A donor in a parabolic well

The confinement has ω_z = 0.25. In effective atomic units and without spin, H = ½p² + 0.03125z² − 1/r. Enclose E, the lowest level with L_z = m = 1 and even parity under z → −z, in the 3D continuum.

Bounds, including intermediate ones, are rounded outwards (lower ones down, upper ones up). Gaps and percentages come from the printed numbers.

Expanded, H = H₀ − 1/r with H₀ = ½p² + 0.03125z². Its spectrum in the sector starts at E₀ = 0.5·0.25 = 0.125.

Dropping the harmonic terms leaves the Coulomb level n = 2, so E ≥ −1/8. Giving 0.43p² to the attraction puts its level n = 2 at −0.125/0.86. Then H₀ − 0.43p² starts at 0.125·√0.14 ≥ 0.0467. Together, E ≥ −0.0987. From above, the trial function r e^(−λr) with nℓ = 2p has ⟨H⟩ = 0.5λ² − 0.5λ + (3/64)/λ², and λ = 0.74 gives E ≤ −0.0105.

To prove E ≥ ε, show that H − ε has no negative eigenvalue. For a share t of the kinetic energy, write H − ε = [t(p² + λ²)/2 − 1/r] + W. The bracket is diagonal in the Sturmians, which are Coulomb functions with the common exponent λ and ⟨1/r⟩ = 1. Its entries are tλn − 1, with n = radial nodes + ℓ + 1, so only the first few are negative. If W ≥ 0, then W ≥ WP(PWP)⁻¹PW for any projector P (Aronszajn), and with P on a few Sturmians that leaves a finite matrix. For one function φ, with w = ⟨s, Wφ⟩ on each Sturmian s, the determinant changes sign, so that one negative eigenvalue is lifted, if ⟨φ, Wφ⟩ + Σw²/(tλn − 1) < 0. Sturmians left out of a table have w = 0.

Take t = 0.5, λ = 0.8 and ε = −0.075. Then H₀ − 0.25p² starts at 0.125·√0.5 ≥ 0.088388. That is at least ε + tλ²/2 = 0.085, so W ≥ 0. For the single Sturmian φ with nℓ = 2p,
  Wφ = [0.8/r − 0.245 + 0.03125z²]φ.
The table has each operator's element between s and φ at λ = 1. By scaling, w is their sum with the weights −0.245/0.8 = −0.30625 and 0.03125/0.8³ ≈ 0.061035, plus 0.8 for s = φ.
s (nℓ) | overlap | z² | w | tλn − 1 | w²/(tλn − 1)
2p | 2 | 3 | 0.3706 | −0.2 | −0.6867
3p | −1 | −9/2 | 0.03159 | 0.2 | 0.004990
4p | 0 | 9√10/10 | 0.1737 | 0.6 | 0.05029
4f | 0 | 8√15/5 | 0.3782 | 0.6 | 0.2384
5p | 0 | −3√5/10 | −0.04094 | 1 | 0.0017
5f | 0 | −2√30/5 | −0.1337 | 1 | 0.01788
The last column and ⟨φ, Wφ⟩ = 0.3706 add up to −0.0028 < 0. That lifts the bracket's only negative entry, so E ≥ −0.075.

A mixture φ = Σ c·s does better, at t = 0.46, λ = 0.8 and ε = −0.06. Then H₀ − 0.23p² starts at 0.125·√0.54 ≥ 0.091855. That covers ε + tλ²/2 = 0.0872. With ⟨X⟩ for ⟨s, Xφ⟩ at λ = 0.8,
  w = ⟨s, Wφ⟩ = 0.432·n·c − 0.26⟨1⟩ + 0.03125⟨z²⟩.
s (nℓ) | c | ⟨1⟩ | ⟨z²⟩ | w | tλn − 1 | w²/(tλn − 1)
2p | 10 | 26.25 | 55.28 | 3.543 | −0.264 | −47.55
3p | −1 | −16.25 | −81.07 | 0.3956 | 0.104 | 1.505
4p | 0 | 1.9764 | 45.107 | 0.8957 | 0.472 | 1.700
4f | −1 | −5.000 | 69.26 | 1.736 | 0.472 | 6.385
5p | 0 | 0 | −1.761 | −0.05503 | 0.84 | 0.0036
5f | 0 | 1.7678 | 14.263 | −0.01391 | 0.84 | 2.3e-4
6p | 0 | 0 | −6.763 | −0.2113 | 1.208 | 0.037
6f | 0 | 0 | −31.94 | −0.9981 | 1.208 | 0.8247
6h | 0 | 0 | −62.64 | −1.958 | 1.208 | 3.174
7p | 0 | 0 | 1.6173 | 0.05054 | 1.576 | 0.0016
7f | 0 | 0 | 7.488 | 0.2340 | 1.576 | 0.035
7h | 0 | 0 | 18.08 | 0.5650 | 1.576 | 0.20
Here Σ cw = 33.30 and the last column sums to −33.68. Their total is negative, so E ≥ −0.06.

Now P takes all Sturmians with n ≤ N. The upper bound is Rayleigh–Ritz's in the same shells, with its own λ, and both are checked in interval arithmetic.
N | functions | λ | t | lower | upper | gap/binding | seconds, given λ
2 | 1 | 0.85 | 0.45 | −0.076 | −0.010 | 0.39 | 0.008
3 | 2 | 0.65 | 0.64 | −0.062 | −0.016 | 0.27 | 0.007
4 | 4 | 0.9 | 0.37 | −0.0548 | −0.0403 | 0.085 | 0.008
6 | 9 | 1 | 0.3 | −0.0483 | −0.0449 | 0.020 | 0.008
8 | 16 | 1.2 | 0.218 | −0.04668 | −0.04581 | 0.0051 | 0.01
11 | 30 | 1 | 0.3 | −0.046122 | −0.045990 | 7.7e-4 | 0.01
15 | 56 | 1.2 | 0.217 | −0.0460415 | −0.0460325 | 5.3e-5 | 0.02
21 | 110 | 1.2 | 0.21 | −0.04603505 | −0.046034822 | 1.3e-6 | 0.02
29 | 210 | 1.5 | 0.14 | −0.0460348598 | −0.0460348581 | 9.9e-9 | 0.06
λ and t are only roughly tuned in each row, so a row can do worse than an earlier bound. The binding energy obeys 0.1710348581 ≤ E₀ − E ≤ 0.1710348598, and relative gaps use its lower end. The earlier lower bounds fall short of the best upper one by 46% (free atom), 31% (shared kinetic energy), 17% (one-function projection) and 8.2% (mixture). For a host like ZnO (mass 0.27, permittivity 8) the energy unit is 115 meV, so this level lies about 19.7 meV below E₀.

Perturbation theory from −1/8 adds 0.1875 at first order, and −0.4125 (ℓ = 1) and −0.65 (ℓ = 3) at second order. Its total, −1.000, is below the best lower bound by 558% of the binding energy.

Keeping only the lowest angular momenta, at N = 15 and the same λ, with t searched afresh:
max ℓ | its weight in ψ at N = 29 (uncertified) | lower | upper
1 | 0.92547 | −0.080 | −0.018
3 | 0.06575 | −0.0534 | −0.0412
5 | 0.00752 | −0.0477 | −0.04509
7 | 0.00105 | −0.04643 | −0.04583
9 | 1.7e-4 | −0.046129 | −0.045991

The best Ritz function's moments (uncertified), with the first trial's in brackets, are ⟨1/r⟩ ≈ 0.305 (0.370), ⟨x² + y²⟩ ≈ 17.9 (11.0) and ⟨z²⟩ ≈ 1.70 (2.74).

Other levels, bounded the same way:
sector | level | lower | upper | level − E ≥ | ≤
m = 0, even in z | 1 | −0.47290 | −0.47288 | −0.42687 | −0.42684
m = 0, odd in z | 1 | 0.09034 | 0.09037 | 0.13637 | 0.13641
m = 1, odd in z | 1 | 0.24213 | 0.24214 | 0.28816 | 0.28818

The sector's lowest level of H + gz² is concave in g, and its slope is the mean ⟨z²⟩. So the chords between lower bounds at ±g and E ≤ −0.0460348581 enclose that mean.
g | lower at g | lower at −g | mean ≥ | ≤
0.009 | −0.0315362495 | −0.0623769145 | 1.61 | 1.82
0.0009 | −0.0445133807 | −0.0475744011 | 1.690 | 1.711
0.00009 | −0.0458819103 | −0.0461879899 | 1.6994 | 1.7015